Sums of squares for a spin-½ chain with XXZ and X terms

Each site n ∈ ℤ has a spin ½, with Pauli matrices Xₙ, Yₙ, Zₙ, and

H = Σₙ [−XₙXₙ₊₁Zₙ₊₂ − Xₙ].

Bound the ground-state energy per site, e, by writing H as a constant plus squares.

Bounds are rounded outwards (lower ones down, upper ones up), but values after ≈ are rounded to the nearest. Gaps come from the printed numbers.

Term by term, e ≥ −2. Anticommuting terms do better: (−X₁X₂Z₃ − X₃)² = 2, so e ≥ −√2 ≥ −1.415.

A square A†A has a nonnegative mean, and a Pauli string's lies in [−1, 1]. Write ≃ for equality once summed over translates.
A = 7 − 5X₃ − 2X₁Z₃ − 2X₁X₂Z₃ − X₂X₃Z₄ − X₃X₄Z₅ has A†A = 84 + 8X₂ − 70X₃ + 10X₄Z₅ − 28X₁Z₃ + 10X₂Z₄ − 28X₁X₂Z₃ − 14X₂X₃Z₄ − 14X₃X₄Z₅ ≃ 84 − 62X₁ + 10X₁Z₂ − 18X₁Z₃ − 56X₁X₂Z₃.
B = 6 − 4X₃ − X₂Z₃ − 2X₁X₂Z₃ − X₂X₃Z₄ − X₃X₄Z₅ has B†B = 59 + 4X₁ − 48X₃ − 12X₂Z₃ + 8X₄Z₅ + 8X₂Z₄ − 24X₁X₂Z₃ − 12X₂X₃Z₄ − 12X₃X₄Z₅ ≃ 59 − 44X₁ − 4X₁Z₂ + 8X₁Z₃ − 48X₁X₂Z₃.
The summand of H is then ≃ (1/164) A†A + (9/656) B†B − 867/656 − (3/164) X₁ − (1/164) X₁Z₂, so e ≥ −867/656 − 3/164 − 1/164 = −883/656 ≈ −1.3460.

Matrix-product states of bond dimension χ give e ≤ −1.284 (χ = 2), −1.29550 (χ = 4) and −1.29554 (χ = 8 to 32). From its unrounded means, the best has ⟨A†A⟩ = 2.828 and ⟨B†B⟩ = 1.99. With their weights these contribute 0.0172 + 0.0273 = 0.0445 to its excess of about 0.0505 over −883/656, and the leftover strings the rest. The best product state found has −1.25344, which puts the correlation energy at about 0.04210. Gaps to −1.29554 below are fractions of that.

A semidefinite program finds the best squares built from all strings, of limited length, in a window of sites, with leftover terms of H bounded by their size:

most factors | most sites spanned | window | strings | e ≥ | gap | time
1 | 1 | 4 | 13 | −2 | 17× | 0.01 s
1 | 1 | 12 | 37 | −2 | 17× | 0.03 s
2 | 2 | 4 | 40 | −1.339 | 103% | 0.04 s
2 | 2 | 10 | 112 | −1.311 | 37% | 0.5 s
2 | 3 | 6 | 100 | −1.2977 | 5.1% | 0.3 s
3 | 3 | 4 | 112 | −1.339 | 103% | 0.2 s
3 | 3 | 6 | 208 | −1.2971 | 3.7% | 3 s
2 | 3 | 10 | 184 | −1.29627 | 1.7% | 3 s

So −1.29627 ≤ e ≤ −1.29554. The lower bound comes from the row (2, 3, 10), by a separate certificate that is not printed. The row (2, 3, 6) falls from −1.2977 to −1.2991 when the squares may not use XₙZₙ₊₁ anywhere, −1.2991 without XₙYₙ₊₂, −1.2987 without XₙZₙ₊₂, −1.2985 without XₙYₙ₊₁, −1.2984 without Xₙ, −1.2980 without XₙXₙ₊₁, −1.2980 without Zₙ and −1.2979 without Yₙ. Other strings, which it uses no more than these, were not tested.

uncertified mean | best row's optimum | trial state
XₙXₙ₊₁Zₙ₊₂ | 0.428 | 0.424
Xₙ | 0.868 | 0.871
XₙZₙ₊₁ | 0.419 | 0.419
XₙZₙ₊₂ | 0.424 | 0.422